Is there a bond in the 13qσ state of NeH¹⁰⁺?

An electron in ℝ³ has H = −½Δ − 10/r_A − 1/r_B in atomic units, with A and B fixed R apart. In ξ = (r_A+r_B)/R and η = (r_B−r_A)/R, the level that becomes 13q in the united atom, 13qσ, has axial angular momentum m = 0, no node in ξ and 12 nodes in η. With its energy E(R), does W = E + 10/R have a well, or dip under its limit at infinite R?

Bounds are rounded outwards (lower ones down, upper ones up), with the well's depth rounded down and distances after "good to" up. The percentage comes from the printed numbers.

The levels 1sσ, 2pσ, … differ only in η nodes and never cross. At large R the first 12 go to A's n = 1 to 11 and B's n = 1, so 13qσ ends at −25/72 on A, with n = 12 and parabolic numbers n₁ = 0, n₂ = 11. There W ≈ −25/72 + 9/R − 99/(5R²) − 419.8/R³ (uncertified), which repels at long range through the charges 1 and 9 of the fragments.

With E = −2p²/R², 2r_Ar_B(H−E) is the sum of X = −∂(ξ²−1)∂ + p²(ξ²−1) − 11Rξ on ξ > 1 and Y = −∂(1−η²)∂ + p²(1−η²) − 9Rη on |η| < 1. X's lowest eigenvalue α and Y's 13th β grow with p and cancel at the level, so 13qσ lies above a trial energy exactly when α + β > 0 there. On Laguerre and Legendre series, X and Y are diagonal plus a sum of squares. Dropping the squares beyond a cut gives exact floors under α and β, and zeroing the coefficients beyond it gives ceilings.
An uncertified scan of the curve suggests three distances, and their energies the trial value W = −0.1573, where p² = 5R + 0.07865R²:
R = 34, p² ≈ 260.92: α ≥ −354.9 and β ≥ 355.2, so α + β ≥ 0.3.
R = 36, p² ≈ 281.93: α ≤ −375.73 and β ≤ 375.62, so α + β ≤ −0.11.
R = 38, p² ≈ 303.57: α ≥ −396.7 and β ≥ 396.8, so α + β ≥ 0.1.
So W is under −0.1573 at 36 but above it at 34 and 38, and has a minimum between. Shorter cuts at N Laguerre and L Legendre terms show how many that takes:
N | L | W(34) ≥ | W(36) ≤ | W(38) ≥ | well? | time
3 | 20 | −0.50023 | −0.10958 | −0.94708 | undecided | 20 ms
3 | 23 | −0.36521 | −0.14419 | −0.50015 | undecided | 20 ms
3 | 26 | −0.16209 | −0.15539 | −0.20848 | undecided | 30 ms
3 | 29 | −0.15873 | −0.15746 | −0.15968 | undecided | 20 ms
4 | 32 | −0.15603 | −0.15763 | −0.15696 | yes | 20 ms
5 | 35 | −0.15600 | −0.15764 | −0.15692 | yes | 20 ms

Closer triples narrow it. W(36) is at least 7.1×10⁻⁶ under W(35.8) and 1.5×10⁻⁵ under W(36.2). W(35.96) is at least 1.1×10⁻⁷ under W(35.94) and 1.1×10⁻⁷ under W(35.98). So a minimum lies within 0.02 of 35.96, where W ≤ −0.15764.

Here are more enclosures along 13qσ. The kinetic energy T, and W's slope, which the virial theorem gives as −(W+T)/R from unrounded values, are uncertified.
R | E | W + 25/72 | T | slope
22 | [−0.436, −0.435] | [0.365, 0.367] | 0.669 | −0.031
29 | [−0.4688, −0.4687] | [0.2232, 0.2234] | 0.446 | −0.011
36 | [−0.4355, −0.4354] | [0.1895, 0.1896] | 0.157 | 2.2×10⁻⁵
39.6 | [−0.4090, −0.4089] | [0.1907, 0.1909] | 0.157 | −1.1×10⁻⁵
45 | [−0.3894, −0.3893] | [0.1800, 0.1802] | 0.300 | −0.0029
58 | [−0.3740, −0.3739] | [0.1456, 0.1458] | 0.332 | −0.0022
90 | [−0.3616, −0.3615] | [0.0967, 0.0969] | 0.343 | −0.0010

To cover the gaps between these points, note that the product RE falls as R grows, with slope −T. So a floor under E at R keeps W ≥ −0.1587 inwards as far as (RE + 10)/(−0.1587):
E(39.6) ≥ −0.409 gives RW ≥ −6.1964, good to 39.05.
E(39.05) ≥ −0.4126 gives RW ≥ −6.11203, good to 38.52.
E(38.52) ≥ −0.4163 gives RW ≥ −6.035876, good to 38.04.
E(38.04) ≥ −0.4198 gives RW ≥ −5.969192, good to 37.62.
E(37.62) ≥ −0.423 gives RW ≥ −5.91326, good to 37.27.
E(37.27) ≥ −0.4256 gives RW ≥ −5.862112, good to 36.94.
E(36.94) ≥ −0.4282 gives RW ≥ −5.817708, good to 36.66.
E(36.66) ≥ −0.4303 gives RW ≥ −5.774798, good to 36.39.
E(36.39) ≥ −0.4324 gives RW ≥ −5.735036, good to 36.14.
E(36.14) ≥ −0.4344 gives RW ≥ −5.699216, good to 35.92.
In all, 23 steps reach 0, the shortest 0.22 long at R = 36.1. W ≥ −0.15785 takes 56 steps (1.0 s). W ≥ −0.15767 takes 156 steps (2.6 s).

So the least W for R ≤ 39.6 is in [−0.15767, −0.15764], a gap of 2.4% of the depth 0.00124 that comes next. Leaving the well outwards costs at least 0.00124 hartree, as W(39.6) ≥ −0.1564. Its bottom is at least 0.18 above −25/72, so this well is only metastable.